Order of two Bloch levels at Γ in a face-centred cubic lattice with space group Fd3̄

A particle in the infinite continuum has H = −∇² + V, with

V = 3 C₁ − 0.4 C₂ + 0.3 C₃
C₁ = sin(x + y) sin z + cos(x − y) cos z
C₂ = cos(3x + y + z) + cos(3x + y − z) + cos(3x − y + z) − cos(3x − y − z) + cyclic
C₃ = cos(5x + y + 3z) − cos(5x + y − 3z) + cos(5x − y + 3z) + cos(5x − y − 3z) + cyclic

Lengths are in units of a/2π and energies of (2πħ/a)²/2m, for a cube of side a. Reciprocal vectors G = (h, j, l) have integer entries that are all even or all odd, and |G|² = h² + j² + l².

At Bloch vector k = (0, 0, 0), sector A is even under (x, y, z) → (−x, y + π/2, z + π/2) and (−y + π/2, −z + π/2, x). Sector B is odd under (−x, y + π/2, z + π/2) and (−z, −x, −y). Bound their lowest levels, E_A and E_B, and Δ = E_B − E_A. “+ cyclic” adds the two images, under x → y → z → x, of all the terms before it in its sum.

Bounds are rounded outwards (lower ones down, upper ones up), and each term in a sum's upper bound is rounded up. Percentages and bounds on Δ come from the printed numbers.

Term by term V ≥ −(3×2 + 0.4×12 + 0.3×12) = −14.4, and subdividing the cell proves V ≥ v = −10.2.

Sector A has symmetrized waves of kinetic energy 0, 3, 8, …, of which four are needed.

function | kinetic energy t | mean square
f₁ = 1 | 0 | 1
f₂ = sin(x + y) sin z + cos(x − y) cos z | 3 | 1/2
f₃ = cos(3x + y + z) + cos(3x + y − z) + cos(3x − y + z) − cos(3x − y − z) + cyclic | 11 | 6
f₄ = cos(5x + y + 3z) − cos(5x + y − 3z) + cos(5x − y + 3z) + cos(5x − y − 3z) + cyclic | 35 | 6

C₁f₁ = f₂
C₂f₁ = f₃
C₃f₁ = f₄
Vf₁ = 3 f₂ − 0.4 f₃ + 0.3 f₄

So f₁ has energy θ = 0, and squared couplings (after normalization) w₂ = 3²/2 = 4.5, w₃ = 0.4²×6 = 0.96 and w₄ = 0.3²×6 = 0.54. W = V − v is nonnegative with mean 10.2 in f₁, so Cauchy–Schwarz gives W ≥ |Wf₁⟩⟨Wf₁|/⟨f₁, Wf₁⟩ (Aronszajn). This rank-one term lifts the lowest level of −∇² + v from −10.2 to at least E, for any E between that and the next level, −7.2, at which Σ w/(t + v − E) ≤ 10.2²/(E + 10.2) − 10.2. At E = −7.38 the left side is 4.5/0.18 + 0.96/8.18 + 0.54/32.18 ≤ 25.000 + 0.118 + 0.017 = 25.135 and the right is at least 26.693, so E_A ≥ −7.38. V averages 0 in f₂, so f₁ + u f₂ has energy (3 u + 1.5 u²)/(1 + 0.5 u²), and u = −0.73 gives E_A ≤ −1.09.

Sector B starts at t = 3, 4, 11, …, of which ten are needed.

function | t | mean square
g₁ = sin(x + y) cos z + cos(x − y) sin z | 3 | 1/2
g₂ = sin 2x + sin 2y + sin 2z | 4 | 3/2
g₃ = sin 2x sin 2y sin 2z | 12 | 1/8
g₄ = sin(4x + 2y) − sin(4x − 2y) + cyclic | 20 | 3
g₅ = sin(4x + 2z) − sin(4x − 2z) + cyclic | 20 | 3
g₆ = sin 4x cos 2y cos 2z + cyclic | 24 | 3/8
g₇ = cos 4x cos 4y sin 2z + cyclic | 36 | 3/8
g₈ = sin 6x sin 2y sin 2z + cyclic | 44 | 3/8
g₉ = sin(6x + 4z) + sin(6x − 4z) + cyclic | 52 | 3
g₁₀ = cos 6x cos 2y sin 4z + cyclic | 56 | 3/8

C₁g₁ = (1/2) g₂ + (1/2) g₃
C₂g₁ = −g₂ − 3 g₃ + (1/2) g₄ + (1/2) g₅ + g₆
C₃g₁ = −(1/2) g₅ − g₆ + g₇ − g₈ + (1/2) g₉ + g₁₀
Vg₁ = 1.9 g₂ + 2.7 g₃ − 0.2 g₄ − 0.35 g₅ − 0.7 g₆ + 0.3 g₇ − 0.3 g₈ + 0.15 g₉ + 0.3 g₁₀

Here θ = 3, and w₂ = 1.9²×3 = 10.83, w₃ = 2.7²/4 = 1.8225, w₄ = 0.2²×6 = 0.24, w₅ = 0.35²×6 = 0.735, w₆ = 0.7²×(3/4) = 0.3675, w₇ = 0.3²×(3/4) = 0.0675, w₈ = 0.3²×(3/4) = 0.0675, w₉ = 0.15²×6 = 0.135 and w₁₀ = 0.3²×(3/4) = 0.0675. Now W has mean 10.2, and E = −6.31 lies between −7.2 and −6.2. The sum is 10.83/0.11 + 1.8225/8.11 + 0.975/16.11 + 0.3675/20.11 + 0.0675/32.11 + 0.0675/40.11 + 0.135/48.11 + 0.0675/52.11 ≤ 98.455 + 0.225 + 0.061 + 0.019 + 0.003 + 0.002 + 0.003 + 0.002 = 98.770, against 10.2²/0.89 − 10.2 ≥ 106.698, so E_B ≥ −6.31. V averages 0 in g₂, so g₁ + u g₂ has energy (3 + 11.4 u + 12 u²)/(1 + 3 u²), and u = −0.5 gives E_B ≤ 0.18.

So far −5.22 ≤ Δ ≤ 7.56, which leaves the order open. Now let P project on a sector's n functions of least kinetic energy, listed above or not. Ritz's upper bound ignores the rest. Schur's lower bound keeps the couplings to them, but lowers V to −10.2 among them. Aronszajn's lowers W = V + 10.2 ≥ 0 to WP(PWP)⁻¹PW, and also bounds the second level, which Temple's inequality needs.

sector | n | Ritz (upper) | Schur | Aronszajn | Temple | (upper − best lower)/splitting | time
A | 1 | 0.00 | −7.79 | −7.38 | no bound | 628% | 4 ms
A | 3 | −1.30 | −2.22 | −1.93 | −2.36 | 54% | 4 ms
A | 7 | −1.481 | −1.536 | −1.532 | −1.751 | 4.3% | 5 ms
A | 16 | −1.5199 | −1.5223 | −1.5222 | −1.5441 | 0.20% | 9 ms
A | 37 | −1.521876 | −1.521897 | −1.521897 | −1.522281 | 0.0018% | 14 ms
B | 1 | 3.00 | −7.29 | −6.31 | no bound | 792% | 5 ms
B | 3 | −0.04 | −1.00 | −0.77 | −1.65 | 62% | 4 ms
B | 7 | −0.304 | −0.363 | −0.359 | −0.502 | 4.7% | 18 ms
B | 16 | −0.3409 | −0.3474 | −0.3473 | −0.3849 | 0.54% | 7 ms
B | 38 | −0.346384 | −0.346448 | −0.346446 | −0.347156 | 0.0053% | 13 ms
B | 84 | −0.34644129 | −0.34644143 | −0.34644143 | −0.34644440 | 1.2×10⁻⁵% | 26 ms

Hence 1.17543457 ≤ Δ ≤ 1.17545571, and A is lower. Among all the levels at this k (uncertified), E_A is band 1 and E_B is band 2.

First-order perturbation theory gives Δ = 3. Second order gives 0 − 4.5/3 − 0.96/11 − 0.54/35 ≈ −1.603 for A, which is provably too low, by about 6.9% of |Δ|. For B it gives 3 − 10.83/1 − 1.8225/9 − 0.975/17 − 0.3675/21 − 0.0675/33 − 0.0675/41 − 0.135/49 − 0.0675/53 ≈ −8.115, which is provably too low, by about 661% of |Δ|.

Against E_A ≈ −1.5219, at n = 7 the Ritz value, −1.4817, is 0.0402 too high and the Schur bound, −1.5356, is 0.0137 too low. The omitted part of the state has mean kinetic energy 30 and mean potential −4 (uncertified), where the bound assumes −10.2. Giving every omitted function the least of their kinetic energies, 24, makes the Schur bound −1.5570, which multiplies its error by 2.6. Using the floor −14.4 instead makes the Schur bound −1.5513, which multiplies its error by 2.1.